Stability against breakup of charges (−3, +4, +3, −3) of masses (10, 5, 1, 1)

Four point charges move in continuous three-dimensional space, with H = Σ pᵢ²/2mᵢ + Σᵢ<ⱼ qᵢqⱼ/rᵢⱼ and ħ = 1. Particles 1 to 4 have charges −3, +4, +3, −3 and masses 10, 5, 1, 1. E is the bottom of the spectrum, at zero total momentum. Labels such as 12 name groups of particles. Is there a bound state, and by how much?

All bounds are rounded outwards (lower ones down, upper ones up). Percentages come from the printed numbers and, except the first trial function's, are rounded down.

By the HVZ theorem the continuum starts at the lowest breakup into two fragments. A trial energy proves binding only against lower bounds on those. A fragment with no attraction counts as 0, and a pair with attraction −g/r and ν = 1/mᵢ + 1/mⱼ has −g²/(2ν). Triples are bounded below by a verified local energy (Barta) or by their pairs. Upper bounds come from Gaussians or from their own breakups. Rounded outwards:
12: g = 12, ν = 0.3, energy −240
13: g = 9, ν = 1.1, energy [−36.81819, −36.81818]
24: g = 12, ν = 1.2, energy −60
34: g = 9, ν = 2, energy −20.25
123: [−240.34816, −240.00000], not shown to be below its pair 12
124: [−244.93568, −244.35657], at least 1.8% below its pair 12
134: [−36.86944, −36.81818], not shown to be below its pair 13
234: [−60.08192, −60.00000], not shown to be below its pair 24

The breakups are:
fragments | their charges | energy
12 + 34 | +1, 0 | −260.25
124 + 3 | −2, +3 | [−244.93568, −244.35657]
123 + 4 | +4, −3 | [−240.34816, −240.00000]
13 + 24 | 0, +1 | [−96.81819, −96.81818]
234 + 1 | +4, −3 | [−60.08192, −60.00000]
134 + 2 | −3, +4 | [−36.86944, −36.81818]
14 + 23 | −6, +7 | 0
The lowest is 12 + 34.

A first trial function is exp(−Σ aᵢⱼrᵢⱼ²), with a₁₂ = 450, a₁₃ = 0.13, a₂₄ = 0.19, a₃₄ = 5.6 and the rest zero. Its kinetic energy is (3/2)Σaν ≈ (3/2)(450 × 0.3 + 0.13 × 1.1 + 0.19 × 1.2 + 5.6 × 2) ≈ 219.9. Each ⟨1/r⟩ is √(8/(πΩ)), where Ω is the pair's resistance in a network of conductances aᵢⱼ: Ω₁₂ = 0.002222, Ω₁₃ = 3.188, Ω₁₄ = 3.155, Ω₂₃ = 3.187, Ω₂₄ = 3.154, Ω₃₄ = 0.1761. The potential energy is −12 × 33.85 − 9 × 0.8937 + 9 × 0.8984 + 12 × 0.8939 − 12 × 0.8985 − 9 × 3.803 ≈ −440.4. The total, about −220.5, is 15% short of −260.25000.

Sums of such Gaussians, with every aᵢⱼ locally optimized as a random search adds terms, under a growing cap on their widths, give in ball arithmetic the upper bounds U. Margins are relative, and rounded down.
Gaussians | U | margin below −260.25000 | seconds
1 | −220.875 | −15.2% | 0.08
3 | −255.715 | −1.75% | 0.2
8 | −259.724 | −0.203% | 0.6
20 | −260.22727 | −0.00874% | 1.4
60 | −260.24785 | −8.27×10⁻⁴% | 2.9
200 | −260.24900 | −3.85×10⁻⁴% | 10

The best U stays 0.0010 above the fragments' upper bound, with ⟨r₂₃⟩ = 26 in the last trial state. So no binding is found, though these bounds don't exclude it. A separate splitting of H into triples gives E ≥ −262.03, so the binding energy is at most 1.78.